H₂⁺ at a bond length of 10 in a spheroidal cavity, lowest πu state: finding a lower bound with a short, complete proof

An electron moves around two fixed nuclei on the z axis: A, of charge 1, at z = −5, and B, of charge 1, at z = 5. Its distances are a from A and b from B. A hard wall confines it to a + b ≤ 20. E is the lowest level with angular momentum 1 about the z axis. In atomic units, without the constant Coulomb energy between A and B,
  H = −∇²/2 + V, with V = −1/a − 1/b.
A large variational calculation gives a computed E, which guides the searches but is not used in the proofs. The task is to prove a lower bound without a basis set, and to find an upper bound.

Use the prolate spheroidal coordinates λ = (a + b)/10 and μ = (a − b)/10, and let p = λ² − μ², so that 1 ≤ λ ≤ 2, −1 ≤ μ ≤ 1 and V = −2λ/(5p). The lowest state is unique and has no nodes beyond those that its symmetry forces, so it is χ times a function of λ and μ that is even in μ, where χ = x + iy. As ∇²χ = 0, ∇²(χf) = χΔf, where Δf = ∇²f + 2∇χ·∇f/χ. Then
  |∇λ|² = (λ² − 1)/(25p), |∇μ|² = (1 − μ²)/(25p), ∇λ·∇μ = 0, Δλ = 4λ/(25p), Δμ = −4μ/(25p).

The local energy of φ = χ exp(−S) is
  W = Hφ/φ = V + ΔS/2 − |∇S|²/2.
For any state ψ of this form, integration by parts gives ⟨ψ|H − W|ψ⟩ = ∫|∇ψ − ψ∇φ/φ|²/2 ≥ 0, so E ≥ inf W (Barta's inequality). Here S must be finite inside the region. It may have cusps, but no kink across a surface, which would add a delta function to W. To be checked by hand, the proof must be short, so allow at most 30 terms in the numerator of W minus a constant, as one fraction in λ and μ. Limits are for ε → 0⁺. Proved bounds are rounded outwards.

A beam search adds simple terms to S one at a time, within that limit, with constants sized from the variational calculation. At each step it keeps up to three forms of S, judged by their gap to the computed E and the length of the numerator, and in all it tries about 140. The steps below retrace the start of the winning form, and show in hindsight that all but the last fall short of the final bound. Each new term is compared with others that are picked afterwards, from those that do clearly worse, or from the best few of those that are too long for the search.

Start with S = αλ + β ln(2 − λ), for which
  W = 2(α − 5)λ/(25p) − 2βλ/(25p(2 − λ)) − β(λ² − 1)/(50p(2 − λ)²) − (α − β/(2 − λ))²(λ² − 1)/(50p).
A search over simple configurations finds a few that bound inf W from above.
  At λ = 1 + ε, μ = 1 (at B), εW tends to C₁ = α/25 − β/25 − 1/5, which must not be negative.
  At λ = 1.8, μ = 1 (on the axis, 4.0 from B), W is W₁ = −α²/50 + αβ/5 − β²/2 + 9α/140 − 23β/28 − 9/28.
So inf W ≤ W₁ + 25C₁/8 = −α²/50 + αβ/5 − β²/2 + 53α/280 − 53β/56 − 53/56, which is concave. Whatever the coefficients, that is at most −0.49.

Some candidates for a term γf, with all the coefficients optimized (computed):
  f | terms in the numerator | best γ | inf W
  μ² | 11 | −1.2 | −0.225
  ln(1 + λ) | 9 | no gain (meaning under about 1% of what is left to gain)
  μ²/(3 + λ) | 21 | −5.2 | −0.228
The winning form has f = μ², for which Δf = 2(1 − 5μ²)/(25p), so that S = αλ + β ln(2 − λ) + γμ² and
  W = γ(1 − μ²)/(25p) + 2(α − 5)λ/(25p) − 4γμ²/(25p) − 2γ²μ²(1 − μ²)/(25p) − 2βλ/(25p(2 − λ)) − β(λ² − 1)/(50p(2 − λ)²) − (α − β/(2 − λ))²(λ² − 1)/(50p).
A search over simple configurations finds a few that bound inf W from above.
  At λ = 1.6, μ = 2/3 (4.7 from B), W is W₁ = −351α²/23800 + 351αβ/4760 − 351β²/3808 − 10γ²/1071 + 36α/595 − 927β/3808 − 11γ/476 − 36/119.
  At λ = 1, μ = 2/3 (between A and B, 1.7 from B), W is W₂ = −8γ²/225 + 18α/125 − 18β/125 − 11γ/125 − 18/25.
So inf W ≤ 3808W₁/5433 + 1625W₂/5433 = −468α²/45275 + 468αβ/9055 − 117β²/1811 − 280γ²/16299 + 774α/9055 − 387β/1811 − 77γ/1811 − 774/1811, which is concave. Whatever the coefficients, that is at most −0.224.

Some candidates for a term δf, with all the coefficients optimized (computed):
  f | terms in the numerator | best δ | inf W
  μ²/(0.5 + μ²) | 31 | −0.24 | −0.2199
  λμ² | 15 | no gain
  1/(3 + μ) + 1/(3 − μ) | 31 | 18 | −0.2196
  λ⁴ | 17 | −0.025 | −0.2207
  μ⁴ | 17 | 0.19 | −0.2191
  μ²/λ | 19 | −0.18 | −0.2240
Another candidate within the limit, ln(0.5 + μ²), does better at this step. But the winning form has f = μ⁴, for which Δf = 4(3μ² − 7μ⁴)/(25p), so that S = αλ + β ln(2 − λ) + γμ² + δμ⁴.
The winning form has two more terms, λ⁴ and μ⁶, which raise inf W to about −0.21419 (computed). But no short proof is found beyond this step, so stop here.
This step's optimum has α ≈ 2.35, β ≈ −0.677, γ ≈ −1.36 and δ ≈ 0.186. To leave room to round the coefficients, aim for E ≥ −0.22. The best bound proved along the way is E ≥ −0.217, with S = 11λ/5 − 39 ln(2 − λ)/40 − 27μ²/20 + 7μ⁴/40 − λ⁴/40, but its proof is not short enough to check by hand.

Round the coefficients to fractions one at a time, optimizing the rest again. Repeat with larger denominators, and keep the shortest proof found. With S = 2.325λ − 0.7 ln(2 − λ) − 1.4μ² + 0.2μ⁴,
  p(V + 0.22) = 0.22λ² − 0.4λ − 0.22μ²
  pΔS/2 = 0.186λ + 0.056λ/(2 − λ) + 0.014(λ² − 1)/(2 − λ)² − 0.056 + 0.328μ² − 0.112μ⁴
  p|∇S|²/2 = 0.02(2.325 + 0.7/(2 − λ))²(λ² − 1) + 0.02(1 − μ²)(0.8μ³ − 2.8μ)²
The variables separate, as p(W + 0.22) = F + G with
  F = −0.214λ + 0.22λ² + 0.056λ/(2 − λ) + 0.014(λ² − 1)/(2 − λ)² − 0.02(2.325 + 0.7/(2 − λ))²(λ² − 1)
  G = −0.056 − 0.0488μ² + 0.1344μ⁴ − 0.1024μ⁶ + 0.0128μ⁸
Numerically, F is lowest near λ = 1.00, at 0.06200, and G near μ = 0.50, at −0.06135. As p > 0, it is enough to prove F ≥ 0.0617 and G ≥ −0.0617.
Clearing the denominators of F,
  N = 80000(2 − λ)²(F − 0.0617) = 24932 − 79580λ + 93437λ² − 47716λ³ + 8951λ⁴
Put λ = 2 − v, with 0 ≤ v ≤ 1. Then
  N = 1008 − 8008v + 21965v² − 23892v³ + 8951v⁴ = (1 − 4v + 3v²)²(1000 + 3v) + 23v³(1 − v²) + (1 − v)³(8 + 13v + 4v²) + 24v⁴
Clearing the denominators of G,
  M = 10000(0.0617 + G) = 57 − 488μ² + 1344μ⁴ − 1024μ⁶ + 128μ⁸
Using the symmetry, take 0 ≤ μ ≤ 1. Then
  M = 45(1 − 4μ²)²(1 − μ²) + 8(1 − 5μ² + 4μ⁴)² + 3(1 − μ²) + 1 + 16μ⁶
In the final forms, every term is a product of squares and of factors that are nonnegative in the allowed ranges, so W ≥ −0.22 everywhere, and E ≥ −0.22.

For an upper bound, try ψ = χP, with P equal to (2 − λ) times a polynomial. With the parameters optimized (computed), a constant polynomial gives −0.16959. Add up to three more terms, one at a time, for as long as each closes at least 5% of the gap to the computed E and leaves the working short.
For the first of them, seven candidates are tried. The best, and a few of those that do clearly worse, would give:
  λ²: −0.19785
  μ⁴: −0.17335
  μ²: −0.17422
  λ: −0.20030
  λμ²: −0.16987
Keep λ.
The other six are tried for the next term, and are listed in the same way:
  μ⁴: −0.20488
  λ²: −0.20403
  λμ²: −0.20394
  λ²μ²: −0.20282
  μ²: −0.20572
Keep μ².
The other five are tried for the next term, and are listed in the same way:
  λ²μ²: −0.20759
  λ³: −0.20939
  λ²: −0.20953
  λμ²: −0.20839
  μ⁴: −0.20584
Keep λ².

Take S = 0 and P = (2 − λ)(21 − 20λ + 5λ² + 3μ²). By the variational principle E ≤ ⟨WP² + |∇P|²/2⟩/⟨P²⟩, where ⟨X⟩ is the mean of X with weight |χ|². Here
  W = V + ΔS/2 − |∇S|²/2 = −2λ/(5p)
  P² = 1764 − 5124λ + 6241λ² + 504μ² − 4080λ³ − 984λμ² + 1510λ⁴ + 726λ²μ² + 36μ⁴ − 300λ⁵ − 240λ³μ² − 36λμ⁴ + 25λ⁶ + 30λ⁴μ² + 9λ²μ⁴
  |∇P|²/2 = −(3721 − 7320λ + 1709λ² + 222μ² + 5520λ³ − 216λμ² − 5205λ⁴ − 312λ²μ² + 153μ⁴ + 1800λ⁵ + 360λ³μ² − 144λμ⁴ − 225λ⁶ − 90λ⁴μ² + 27λ²μ⁴)/(50p)
The volume element times |χ|² is proportional to (1 − μ²)(λ² − 1)(λ² − μ²), with μ from 0 to 1 and λ from 1 to 2. Every integrand is then a polynomial.
With the exact means, ⟨P²⟩ ≈ 1.12302 and ⟨WP² + |∇P|²/2⟩ ≈ −0.235063, which proves E ≤ −0.20931.

Together, −0.22 ≤ E ≤ −0.20931, a window of 0.01069.